Three-index conditions on a few orbitals: FPC with P–F at 3.2 Å, (10e, 9o)

The model geometry is Cs, with these bond lengths in Å: C–P 1.68; P–F 1.62. Angle: F–P–C 108°. From there P–F is set to 3.2 Å, the pieces moving rigidly. H is the Coulomb Hamiltonian of 10 electrons in the 9 natural orbitals of a ¹A′ CASSCF/cc-pVDZ solution, with 10 inner orbitals (8 a′, 2 a″) kept full. This finite model is defined by its integrals in double precision, and its lower bounds say nothing about the continuum.

Orbitals (Cs labels; main atomic weights):
1 (a′): σ(C–P); P 3s 70%, C 2s 14%
2 (a′): σ(C–P); C 2s 45%, P 3p 40%
3 (a′): in-plane π(C–P); P 3p 53%, C 2p 46%
4 (a″): π(C–P); P 3p 53%, C 2p 46%
5 (a′): mixed; C 2p 40%, F 2p 36%
6 (a′): nonbonding; F 2p 65%, C 2p 22%
7 (a″): π*(C–P); C 2p 54%, P 3p 46%
8 (a′): in-plane π*(C–P); C 2p 54%, P 3p 46%
9 (a′): σ*(C–P); P 3p 46%, C 2p 25%

The determinant Φ with occupations |222220000⟩ lies at −477.4428 hartree. E is H's lowest singlet eigenvalue, in millihartree (mEh) from there, and −E will be called the correlation energy. On which orbitals must T1 and T2′ be imposed to mend the DQG lower bound?

Energy bounds are rounded outwards (lower ones down, upper ones up). The gaps and percentages that follow come from the printed numbers.

⟨H⟩ is linear in the one- and two-electron density matrices (the moments), so its minimum under conditions that every state obeys is a lower bound, here certified in interval arithmetic. The minimizing moments are called the optimum. With annihilators a, occupations n = a†a and their total N, ⟨B†B⟩ ≥ 0 for any linear combination B of monomials aa (D), a†a† (Q) or a†a (G). For aaa (T1) or a†aa (T2), the three-electron terms cancel in ⟨B†B + BB†⟩ ≥ 0. T2′ is ⟨B†B + CC†⟩ ≥ 0, where C is of type a†aa and B adds single annihilators to it. The moments are spin-invariant, and obey the sum rules ⟨X(N − 10)⟩ = ⟨XS_z⟩ = 0 for X = 1 or a†a.

Full CI (2,744 ¹A′ functions) gives a state Ψ with the leading weights |222220000⟩ 0.388, |222202000⟩ 0.370, |222211000⟩ 0.075, |222111100⟩ 0.015, |221211010⟩ 0.015, |222020200⟩ 0.012 and occupations 1.989, 1.953, 1.871, 1.869, 1.029, 0.984, 0.138, 0.136, 0.030. With such a weight, Φ may lie well above the Hartree–Fock determinant, which would make relative gaps look smaller. Another singlet lies only about 45 mEh higher, so an optimum may resemble a mixture of states more than Ψ. Ψ proves E ≤ −504.37 and is numerically exact, so a lower bound's gap to that is its own slack. DQG gives E ≥ −546.0 in 0.9 s, a gap of 41.63 mEh, or 8.3% of the correlation energy.

Restricted to k orbitals, T1 and T2′ are matrices with one row for each operator, or k(2k² − k + 1) spin-adapted rows. The DQG optimum, with (uncertified) occupations 1.975, 1.930, 1.767, 1.767, 1.170, 1.061, 0.140, 0.141, 0.048, violates them by over 10⁻⁵ on 8 of the 36 pairs, 52 of the 84 triples and 122 of the 126 quadruples of orbitals. An eigenvalue is the least value of a condition's mean square over B with coefficients of norm 1. Each line below adds the conditions on one of the most violated sets to DQG, or on all sets of a size at once, as separate matrices.
orbitals | rows | lowest eigenvalue | E ≥ | DQG gap closed
{4,7} | 14 | −0.022 | −545.5 | 1.2%
{3,8} | 14 | −0.021 | −545.5 | 1.2%
{4,7,8} | 48 | −0.028 | −544.4 | 3.8%
{3,7,8} | 48 | −0.028 | −544.4 | 3.8%
{2,4,7} | 48 | −0.025 | −545.3 | 1.7%
{3,4,7,8} | 116 | −0.031 | −540.7 | 13%
{4,6,7,8} | 116 | −0.029 | −544.3 | 4.1%
{3,6,7,8} | 116 | −0.029 | −544.3 | 4.1%
{4,5,7,8} | 116 | −0.029 | −544.3 | 4.1%
all pairs | 504 | – | −544.0 | 4.8%
all triples | 4032 | – | −541.1 | 12%

Now grow the best of those quadruples, 3 [in-plane π(C–P)], 4 [π(C–P)], 7 [π*(C–P)] and 8 [in-plane π*(C–P)], by adding each time the orbital that exposes the lowest eigenvalue. The DQG optimum violates T1 on the set. For B = a₇↑a₄↓a₄↑ (braces are anticommutators), {B†, B} = n₄↑n₄↓n₇↑ + (1−n₄↑)(1−n₄↓)(1−n₇↑) = 1 − n₄↑ − n₄↓ − n₇↑ + n₄↑n₄↓ + n₄↑n₇↑ + n₄↓n₇↑ has the mean 0.005 in Ψ, but −0.021 in that optimum.
The DQG optimum violates T2′ on the set. For B = a†₈↑a₇↑a₄↑, {B†, B} = n₄↑n₇↑(1−n₈↑) + (1−n₄↑)(1−n₇↑)n₈↑ = n₈↑ + n₄↑n₇↑ − n₄↑n₈↑ − n₇↑n₈↑ has the mean 0.018 in Ψ, but −0.015 in that optimum. With 116 rows on {3,4,7,8} (0.6 s), E ≥ −540.7: 13% of the DQG gap is closed.

Adding orbital 1, 2, 5, 6 or 9 would expose an eigenvalue of −0.0043, −0.0083, −0.0027, −0.0046 or −0.0053, so 2 [σ(C–P)] is next. The previous optimum violates T1 on the enlarged set. Take B₁ = a₇↑a₂↓a₂↑ and B₂ = a₇↑a₄↓a₄↑.
rounded mean of | Ψ | optimum
{B₁†, B₁} = n₂↑n₂↓n₇↑ + (1−n₂↑)(1−n₂↓)(1−n₇↑) = 1 − n₂↑ − n₂↓ − n₇↑ + n₂↑n₂↓ + n₂↑n₇↑ + n₂↓n₇↑ | 0.060 | 0.061
{B₂†, B₂} = n₄↑n₄↓n₇↑ + (1−n₄↑)(1−n₄↓)(1−n₇↑) | 0.005 | 0.001
{B₁†, B₂} = [n₇↑ + (1−n₇↑)]a†₂↑a†₂↓a₄↓a₄↑ = a†₂↑a†₂↓a₄↓a₄↑ | 0.010 | 0.018
In the last column the cross term's size exceeds the Cauchy–Schwarz limit √(0.061×0.001) = 0.008. For B = B₁ − 3B₂, ⟨B†B + BB†⟩ = 0.061 + 9×0.001 − 6×0.018 = −0.038, against 0.045 in Ψ.
The previous optimum violates T2′ on the enlarged set. Take B₁ = a†₂↓a₇↓a₃↑, B₂ = a†₃↑a₇↑a₂↑ and B₃ = a†₃↓a₇↓a₂↑, with {B₁†, B₂} = 0.
rounded mean of | Ψ | optimum
{B₁†, B₁} = (1−n₂↓)n₃↑n₇↓ + n₂↓(1−n₃↑)(1−n₇↓) = n₂↓ − n₂↓n₃↑ − n₂↓n₇↓ + n₃↑n₇↓ | 0.0494 | 0.0860
{B₂†, B₂} = n₂↑(1−n₃↑)n₇↑ + (1−n₂↑)n₃↑(1−n₇↑) | 0.0246 | 0.0134
{B₃†, B₃} = n₂↑(1−n₃↓)n₇↓ + (1−n₂↑)n₃↓(1−n₇↓) | 0.0187 | 0.0062
{B₁†, B₃} = −[n₇↓ + (1−n₇↓)]a†₃↑a†₃↓a₂↓a₂↑ = −a†₃↑a†₃↓a₂↓a₂↑ | −0.0101 | −0.0180
{B₂†, B₃} = −[n₂↑ + (1−n₂↑)]a†₃↓a†₇↑a₇↓a₃↑ = −a†₃↓a†₇↑a₇↓a₃↑ | −0.0040 | −0.0081
For B = B₁ + 2B₂ + 4B₃, the last column gives ⟨B†B + BB†⟩ = 0.0860 + 4×0.0134 + 16×0.0062 − 8×0.0180 − 16×0.0081 = −0.0348, against 0.3022 in Ψ. With 230 rows on {2,3,4,7,8} (0.7 s), E ≥ −540.0: 14% of the DQG gap is closed.

Adding orbital 1, 5, 6 or 9 would expose an eigenvalue of −0.0080, −0.0078, −0.0094 or −0.0068, so 6 [nonbonding] is next. The previous optimum violates T1 on the enlarged set. Take B₁ = a₄↑a₃↑a₂↓, B₂ = a₇↑a₆↑a₂↓ and B₃ = a₈↑a₇↑a₂↓.
rounded mean of | Ψ | optimum
{B₁†, B₁} = n₂↓n₃↑n₄↑ + (1−n₂↓)(1−n₃↑)(1−n₄↑) = 1 − n₂↓ − n₃↑ − n₄↑ + n₂↓n₃↑ + n₂↓n₄↑ + n₃↑n₄↑ | 0.8683 | 0.7961
{B₂†, B₂} = n₂↓n₆↑n₇↑ + (1−n₂↓)(1−n₆↑)(1−n₇↑) | 0.0346 | 0.0299
{B₃†, B₃} = n₂↓n₇↑n₈↑ + (1−n₂↓)(1−n₇↑)(1−n₈↑) | 0.0134 | 0.0055
{B₁†, B₂} = [n₂↓ + (1−n₂↓)]a†₃↑a†₄↑a₇↑a₆↑ = a†₃↑a†₄↑a₇↑a₆↑ | −0.0004 | −0.0010
{B₁†, B₃} = [n₂↓ + (1−n₂↓)]a†₃↑a†₄↑a₈↑a₇↑ = a†₃↑a†₄↑a₈↑a₇↑ | 0.0385 | 0.0565
{B₂†, B₃} = −[n₂↓n₇↑ − (1−n₂↓)(1−n₇↑)]a†₆↑a₈↑ = (1 − n₂↓ − n₇↑)a†₆↑a₈↑ | 0.0002 | −0.0083
For B = B₁ − 3B₂ − 12B₃, the last column gives ⟨B†B + BB†⟩ = 0.7961 + 9×0.0299 + 144×0.0055 + 6×0.0010 − 24×0.0565 − 72×0.0083 = −0.0904, against 2.2021 in Ψ.
The previous optimum violates T2′ on the enlarged set. Take B₁ = n₂↑a₆↑, B₂ = n₂↓a₆↑ and B₃ = a†₂↓a₆↓a₂↑.
rounded mean of | Ψ | optimum
{B₁†, B₁} = n₂↑n₆↑ + n₂↑(1−n₆↑) = n₂↑ | 0.9766 | 0.9658
{B₂†, B₂} = n₂↓n₆↑ + n₂↓(1−n₆↑) | 0.9766 | 0.9658
{B₃†, B₃} = n₂↑(1−n₂↓)n₆↓ + (1−n₂↑)n₂↓(1−n₆↓) | 0.0216 | 0.0032
{B₁†, B₂} = n₂↑n₂↓n₆↑ + n₂↑n₂↓(1−n₆↑) = n₂↑n₂↓ | 0.9604 | 0.9580
{B₁†, B₃} = −a†₂↓a₆↓a₂↑a†₂↑a†₆↑a₂↑ = a†₂↓a†₆↑a₆↓a₂↑ | −0.0054 | 0.0046
{B₂†, B₃} = −a†₂↓a†₆↑a₂↓a†₂↓a₆↓a₂↑ = −a†₂↓a†₆↑a₆↓a₂↑ | 0.0054 | −0.0046
For B = B₁ − B₂ − 2B₃, the last column gives ⟨B†B + BB†⟩ = 0.9658 + 0.9658 + 4×0.0032 − 2×0.9580 − 4×0.0046 − 4×0.0046 = −0.0084, against 0.1620 in Ψ. With 402 rows on {2,3,4,6,7,8} (1.2 s), E ≥ −539.7: 15% of the DQG gap is closed.

Adding orbital 1, 5 or 9 would expose an eigenvalue of −0.0083, −0.033 or −0.010, so 5 [mixed] is next. With 644 rows on {2,3,4,5,6,7,8} (2.0 s), E ≥ −533.9: 29% of the DQG gap is closed.

Adding orbital 1 or 9 would expose an eigenvalue of −0.013 or −0.025, so 9 [σ*(C–P)] is next. With 968 rows on {2,3,4,5,6,7,8,9} (4.9 s), E ≥ −524.14: 53% of the DQG gap is closed.

Orbital 1 [σ(C–P)] comes last. With 1,386 rows on {1,2,3,4,5,6,7,8,9} (19 s), E ≥ −507.89: 92% of the DQG gap is closed, and 3.52 mEh (0.70% of the correlation energy) is left.

So 8 of the 9 orbitals, with 70% of the rows, bring 57% of what all 9 gain.